The π population of N3 in oxazole from density matrices under an energy cap

Oxazole, C₃H₃NO, is the planar ring O–CH–N–CH–CH, numbered 1 to 5 in that order. The ring atoms lie on a circle in the yz plane, with z pointing from its centre to O1 and numbers increasing from +z towards +y, and outside bonds are radial. It has O1–C2 = 1.35, C2–N3 = 1.30, N3–C4 = 1.37, C4–C5 = 1.38, C5–O1 = 1.34 and C–H = 1.09 Å. Ĥ is the Coulomb Hamiltonian of 6 π electrons (30 more are frozen) in 5 orbitals: π₁² π₂² π₃² of Hartree–Fock (RHF) in cc-pVDZ, and the 2 virtual π combinations closest to the STO-3G space. Its rounded integrals define a finite-basis problem, not the continuum one. Energies are in mEh, with totals counted from E(RHF) = −244.641 Eh. The Fock levels are π₁ −662 (57% on O1), π₂ −447 (46% on N3), π₃ −337 (40% on C5), π₄ 235 (37% on C2) and π₅ 328 (39% on C4). Percentages are uncertified weights of orbitals on atoms and, below, of vectors in excitations i → a of the RHF determinant (only the largest are listed).

ψ is the lowest of 50 ¹A′ states (in Cs), and A is the π population of N3, the number of electrons in its atomic orbital. Operators are projected on these states. Atomic orbitals are the valence STO-3G functions, projected on the active orbitals and Löwdin-orthogonalized. Enclose ⟨A⟩ in ψ by semidefinite programs over the 190 elements of the one- and two-electron density matrices, given the electron number N, the spin S and an upper bound U on the energy. Bounds are rounded outwards. Widths are taken from the printed bounds; other table entries, intermediate steps and diagnostics use unrounded values.

The one-electron matrix of A has the rounded eigenvalues 0 (×4), 1. Filling the unrounded ones from either end with 3 pairs gives A₋ = 0 ≤ A ≤ A₊ = 2. Shell by shell, RHF gives 2×0.0696 (π₁) + 2×0.4590 (π₂) + 2×0.0567 (π₃) ≈ 1.171. Every state has ⟨O†O⟩ ≥ 0 for O ~ aa (D), a†a† (Q) and a†a (G), and ⟨O†O + OO†⟩ ≥ 0 for aaa (T1) and a†aa (T2). For O ~ a†a that keep its spin and spatial symmetry, the eigenstate ψ also obeys 10 Brillouin equations ⟨[Ĥ, O]⟩ = 0 (B) and, being the lowest, stability, ⟨[O†, [Ĥ, O]]⟩ ≥ 0 (St). So ⟨A⟩ lies between the extremes of A over all density matrices that pass these tests and have ⟨Ĥ⟩ ≤ U; no gap is needed. With U = −52.90, from full CI, verified dual solutions give these intervals, whose widths are in units of 0.0218, the distance from RHF's 1.1705 to the uncertified true 1.1487:
conditions | largest block | seconds | energy ≥ | ⟨A⟩ | width
D and occupations ≤ 2 | 15 | 0.067 | −1304 | [A₋, A₊] | 92
DQ | 15 | 0.093 | −101 | [0.81, 1.47] | 30
DQG | 25 | 0.13 | −56.4 | [1.05, 1.25] | 9.2
DQG + B | 25 | 0.14 | −56.4 | [1.124, 1.172] | 2.2
DQG + T1 + T2 | 125 | 1.2 | −52.913 | [1.142, 1.155] | 0.60
DQG + T1 + T2 + B | 125 | 1.2 | −52.913 | [1.1473, 1.1501] | 0.13

B removes 76% of the DQG width. It cannot raise the energy bound, since the relaxed set is closed under orbital rotations. T1 and T2 take the distance from that bound to U from 3.5 to 0.013, for which a square-root law predicts a width of 0.2×√(0.013/3.5) ≈ 0.012; it is 0.013. Keeping occupations between 0 and 2, DQG + B gives [1.119, 1.177] without D, [1.09, 1.22] without Q and [1.03, 1.24] without G.

On states of this N and S, with the squares O†O sorted by O's spin, the DQG certificates read, with rounded multipliers, A − 1.05 ⪰ 0.0136(U − Ĥ) + squares, whose mean in ψ includes 31% from singlet G, 29% from singlet Q and 21% from triplet G; and 1.25 − A ⪰ 0.0137(U − Ĥ) + squares, whose mean in ψ includes 37% from singlet Q, 29% from singlet G and 17% from triplet G. DQG's extreme one-electron density matrices (uncertified) differ most in:
element | of A | at the minimum | in ψ | at the maximum
π₂–π₅ | 0.371 | −0.080 | −0.005 | 0.071
π₂–π₄ | 0.229 | −0.061 | −0.020 | 0.027
π₃–π₄ | 0.081 | −0.025 | −0.002 | 0.022
π₃–π₅ | 0.13 | −0.010 | 0.008 | 0.025
The minimum has |⟨[Ĥ, O]⟩| = 100 for the rotation of π₂ into π₅, and a violated doublet T2 condition, led by a†(π₃) a(π₂) a(π₄). The maximum has |⟨[Ĥ, O]⟩| = 100 for the rotation of π₂ into π₅, and a violated doublet T2 condition, led by a†(π₃) a(π₂) a(π₄).

Looser caps give these intervals, beside the extremes over genuine states under the same cap:
cap U | all ¹A′ states (uncertified) | DQG | DQG + B | DQG + B + St
none | – | [A₋, A₊] | [0.10, A₊] | [0.56, 1.68]
0 (RHF) | [0.78, 1.52] | [0.76, 1.53] | [1.03, 1.27] | [1.03, 1.27]
−51.3 (CISD) | [1.08, 1.21] | [1.03, 1.27] | [1.119, 1.177] | [1.119, 1.177]
−52.90 (full CI) | [1.1443, 1.1531] | [1.05, 1.25] | [1.124, 1.172] | [1.124, 1.172]

Under the RHF and CISD caps, DQG + B gives a narrower interval than perfect knowledge of which density matrices belong to states would. With no cap, B and St leave 56% of DQG's interval, and B alone 95%. The RHF value, 1.17053, is first excluded by DQG + T1 + T2, and DQG + T1 + T2 + B proves that correlation in this space lowers ⟨A⟩ by 0.0204 to 0.0233.